The order of the low levels of He₄⁶⁺ (centred triangle, R = 1.25 bohr)

Two electrons move in the continuum around fixed nuclei: He(2), He(3) and He(4) form an equilateral triangle, at a distance R from He(1) at its centre, where R = 1.25. In atomic units Ĥ = h₁ + h₂ + 1/r₁₂, with h = −∇²/2 − 2/r_He(1) − 2/r_He(2) − 2/r_He(3) − 2/r_He(4). Energies omit the nuclear repulsion, 3·4/1.25 + 3·4/2.165 ≈ 15.143. The point group is D3h, with He(1) at (0, 0, 0), He(2) at (1.25, 0, 0), He(3) at (−0.63, 1.08, 0) and He(4) at (−0.63, −1.08, 0). Levels are numbered 1¹A₁′, 2¹A₁′, … in each sector. How much of their order can be proved?

Bounds are rounded outwards (lower ones down, upper ones up). Gaps come from the printed numbers.

The states of h below −2.47 are counted by the eigenvalues above 1 of its Birman–Schwinger kernel. Expanding that in 1540 Sturmians, with a bound on the rest, shows that eigenvalue number 13 is at most 0.967, so there are only 12: 3×a₁′ + 3×e′ + a₂″ + e″. Gaussian orbitals |i⟩ approximate those, and 2×a₁′ + a₂″ + 2×e′ + e″ more allow for correlation. Bounds on their residuals prove h ≥ Σ eᵢ|i⟩⟨i| − 2.47(1 − P), where P projects on all 21. These are the main ones used below, with their radius about the centre of charge, their mean inverse distance from each kind of centre (which shows where they sit) and their e:

orbital | √⟨r²⟩ | ⟨1/r_He(1)⟩ | ⟨1/r_He(2)⟩ | e
1a₁′ | 0.840 | 1.97 | 0.86 | −6.872
1e′ | 1.33 | 0.88 | 1.05 | −5.339
2a₁′ | 1.42 | 1.32 | 0.97 | −4.448
1a₂″ | 1.38 | 0.92 | 0.64 | −3.909
2e′ | 1.6 | 0.75 | 0.70 | −3.349

Without repulsion a configuration has its bare energy, the sum of its e. A state with an electron outside P is only known to lie above −6.872 − 2.47 = −9.342, a ceiling on every bound from these orbitals. Bazley's projection restores part of the repulsion: by Cauchy–Schwarz, 1/r₁₂ is at least the operator that is (Q r₁₂ Q)⁻¹ on a set Q of configurations and 0 elsewhere, so that replacement lowers every level. Here Q holds all 441 products, and the true Ĥ in the same space gives upper bounds (16 s). Each gap is relative to the level's distance below the one-electron ion at −6.871.

level | leading configuration (uncertified) | its bare energy | lower | upper | gap
1¹A₁′ | (1a₁′)² 96% | −6.872 − 6.872 = −13.744 | −12.673 | −12.610 | 1.1%
1³E′ | 1a₁′ 1e′ 99% | −6.872 − 5.339 = −12.211 | −11.546 | −11.531 | 0.32%
1¹E′ | 1a₁′ 1e′ 96% | −6.872 − 5.339 = −12.211 | −11.351 | −11.299 | 1.2%
1³A₁′ | 1a₁′ 2a₁′ over 99% | −6.872 − 4.448 = −11.320 | −10.633 | −10.608 | 0.67%
2¹A₁′ | 1a₁′ 2a₁′ 84% | −6.872 − 4.448 = −11.320 | −10.429 | −10.332 | 2.8%
1³A₂′ | (1e′)² over 99% | −5.339 − 5.339 = −10.678 | −10.152 | −10.140 | 0.37%
1³A₂″ | 1a₁′ 1a₂″ 99% | −6.872 − 3.909 = −10.781 | −10.099 | −10.075 | 0.75%
2¹E′ | (1e′)² 87% | −5.339 − 5.339 = −10.678 | −9.995 | −9.952 | 1.4%
1¹A₂″ | 1a₁′ 1a₂″ 97% | −6.872 − 3.909 = −10.781 | −9.982 | −9.929 | 1.7%
3¹A₁′ | (1e′)² 82% | −5.339 − 5.339 = −10.678 | −9.723 | −9.605 | 4.3%
2³E′ | 1a₁′ 2e′ 98% | −6.872 − 3.349 = −10.221 | −9.601 | −9.567 | 1.3%
3¹E′ | 1a₁′ 2e′ 91% | −6.872 − 3.349 = −10.221 | −9.552 | −9.494 | 2.2%

The same calculation puts every other level at −9.342 or above, so exactly 4·1 + 3·2 + 3·3 + 2·6 = 31 states lie lower, counting each level's spin and spatial degeneracy. The proved order is 1¹A₁′ < 1³E′ < 1¹E′ < 1³A₁′ < 2¹A₁′ < 1³A₂′ < 1³A₂″ < {2¹E′, 1¹A₂″} < 3¹A₁′ < 2³E′ < 3¹E′, with overlapping enclosures in braces. Repulsion puts 1³A₂′ below 1¹A₂″, although (1e′)² starts 0.103 above 1a₁′ 1a₂″.

Separate Temple–Lehmann bounds with correlated Gaussians narrow 1¹A₁′ to [−12.6164421, −12.6163919], 1³E′ to [−11.532819, −11.532591] and 1¹E′ to [−11.306611, −11.306145].

Where one configuration makes up at least half of both a triplet and a singlet of the same symmetry, the best of these enclosures test Hund's rule. The means are those of the pure configuration in each spin:

configuration | levels | ⟨r₁₂⟩ | ⟨1/r₁₂⟩ | singlet − triplet | lower level
1a₁′ 1e′ | 1³E′, 1¹E′ | 1.63, 1.29 | 0.697, 0.995 | [0.225980, 0.226674] | triplet
1a₁′ 2a₁′ | 1³A₁′, 2¹A₁′ | 1.56, 1.44 | 0.724, 1.09 | [0.179, 0.301] | triplet
1a₁′ 1a₂″ | 1³A₂″, 1¹A₂″ | 1.60, 1.40 | 0.729, 0.921 | [0.093, 0.170] | triplet
1a₁′ 2e′ | 2³E′, 3¹E′ | 1.72, 1.67 | 0.673, 0.769 | [0.015, 0.107] | triplet